Casimir bounds for Mn₄Fe as a square pyramid

Sites 1, 2, 3, 4 are Mn³⁺ (s = 2); site 5 is Fe³⁺ (s = 5/2). H = Σ J Sᵢ·Sⱼ over 8 bonds (model values, cm⁻¹):
J = 30 on 1–5, 2–5, 3–5, 4–5
J = 6 on 1–2, 1–4, 2–3, 3–4
Bound E₀, the lowest of its 3750 energies, by splitting H into solvable pieces.

Bounds are rounded outwards (lower ones down, upper ones up). Gaps come from the printed bounds.

If H is a sum of pieces, E₀ is at least the sum of their lowest eigenvalues. S(A) sums the spins on the sites A, so S(A)² = Σ s(s+1) + 2Σ Sᵢ·Sⱼ. Two such spins of sizes a and b, coupled to c (written a ⊗ b → c), have S(A)·S(B) = [c(c+1) − a(a+1) − b(b+1)]/2. Images are under the 8 symmetries generated by (2 4) and (1 2)(3 4).

Minimizing each bond, E₀ ≥ −4×6×2×(2 + 1) − 4×30×2×(5/2 + 1) = −984. That would need S₅·S(1,2,3,4) = −4×7 = −28, below its minimum −22.5.

A star is a site with some of its neighbours. A linear program shares the couplings among stars:
  27 S₅·S(1,2,3,4) ≥ −27×(5/2)×(8 + 1) = −607.5
  3 S₁·S(2,4,5) ≥ −3×2×(13/2 + 1) = −45; likewise S₂·S(1,3,5), S₃·S(2,4,5) and S₄·S(1,3,5)
Pairs in several pieces get their full J: 2×3 = 6 on 1–2; 27 + 3 = 30 on 1–5 (and pairs equivalent by symmetry). So E₀ ≥ −607.5 − 4×45 = −787.5. No weights do better: ⟨Sᵢ·Sⱼ⟩ = −4.6875 on 1–2, 1–4, 2–3, 3–4; −5.625 on 1–5, 2–5, 3–5, 4–5 obeys all such inequalities at this energy. But it makes S(1,2,5)² = 20.75 + 2×(−4.6875 − 2×5.625) = −11.125, below its minimum 0.75.

Adding triangles:
  18 S₅·S(1,2,3,4) ≥ −18×(5/2)×(8 + 1) = −405
  3 S(1,2,5)² ≥ 3×(1/2)×(3/2) = 2.25; likewise S(1,4,5)², S(2,3,5)² and S(3,4,5)²
Pairs in several pieces get their full J: 18 + 2×6 = 30 on 1–5 (and pairs equivalent by symmetry). Subtract the squares' s(s+1) terms, 12×8.75 + 24×6 = 249. So E₀ ≥ −405 + 4×2.25 − 249 = −645. Bicliques such as S(1,3)·S(2,4,5) gain nothing.

S(A)², S(B)² and S(A)·S(B) commute, so mixed pieces are solvable too, bonded or not:
  30 S₅·S(1,2,3,4) + 3 S(1,2,3,4)² is least at 5/2 ⊗ 8 → 11/2: 30×(−22.5) + 3×72 = −459
  −6 S₁·S₃ ≥ −6×2×2 = −24; likewise S₂·S₄
Pairs in several pieces get their full J: 6 − 6 = 0 on 1–3 (and pairs equivalent by symmetry). Subtract the squares' s(s+1) terms, 12×6 = 72. So E₀ ≥ −459 − 2×24 − 72 = −579.

Any state's mean energy bounds E₀ from above. A collinear state with 5 down frustrates 1–2, 1–4, 2–3, 3–4 and gives −4×150 + 4×24 = −504. In a coupled state Sᵢ acts as gᵢS(A) (projection theorem), with g = 1 at first. Joining A to B adds the energy K times the product S(A)·S(B), where K = Σ J gᵢgⱼ over the bonds between them:
  Align S(1,2,3,4) to 8: g = 1/4, inner bonds 4×6×4 = 96.
  S(1,2,3,4) with S₅, 8 ⊗ 5/2 → 11/2: product (35.75 − 72 − 8.75)/2 = −22.5, K = 4×30×(1/4) = 30, energy −675.
So E₀ ≤ 96 − 675 = −579, with S = 11/2.

method | certified E₀ | relative gap to −579.00
8 bonds | ≥ −984.00 | 70%
+ 27 stars | ≥ −787.50 | 36%
+ 4 triangles | ≥ −645.00 | 11%
+ 7 bicliques | ≥ −645.00 | 11%
3 pieces as above | ≥ −579.00 | 0
SDP, ⟨O†O⟩ ≥ 0 for O linear in the spins (3 moments, <0.1 s) | ≥ −725.49 | 25%
SDP, O quadratic (16 moments, <0.1 s) | ≥ −579.001 | <0.001%
collinear | ≤ −504.00 | 13%
coupled | ≤ −579.00 | 0

The bounds meet: E₀ = −579 cm⁻¹ exactly, and the coupled state minimizes every piece of the last split at once.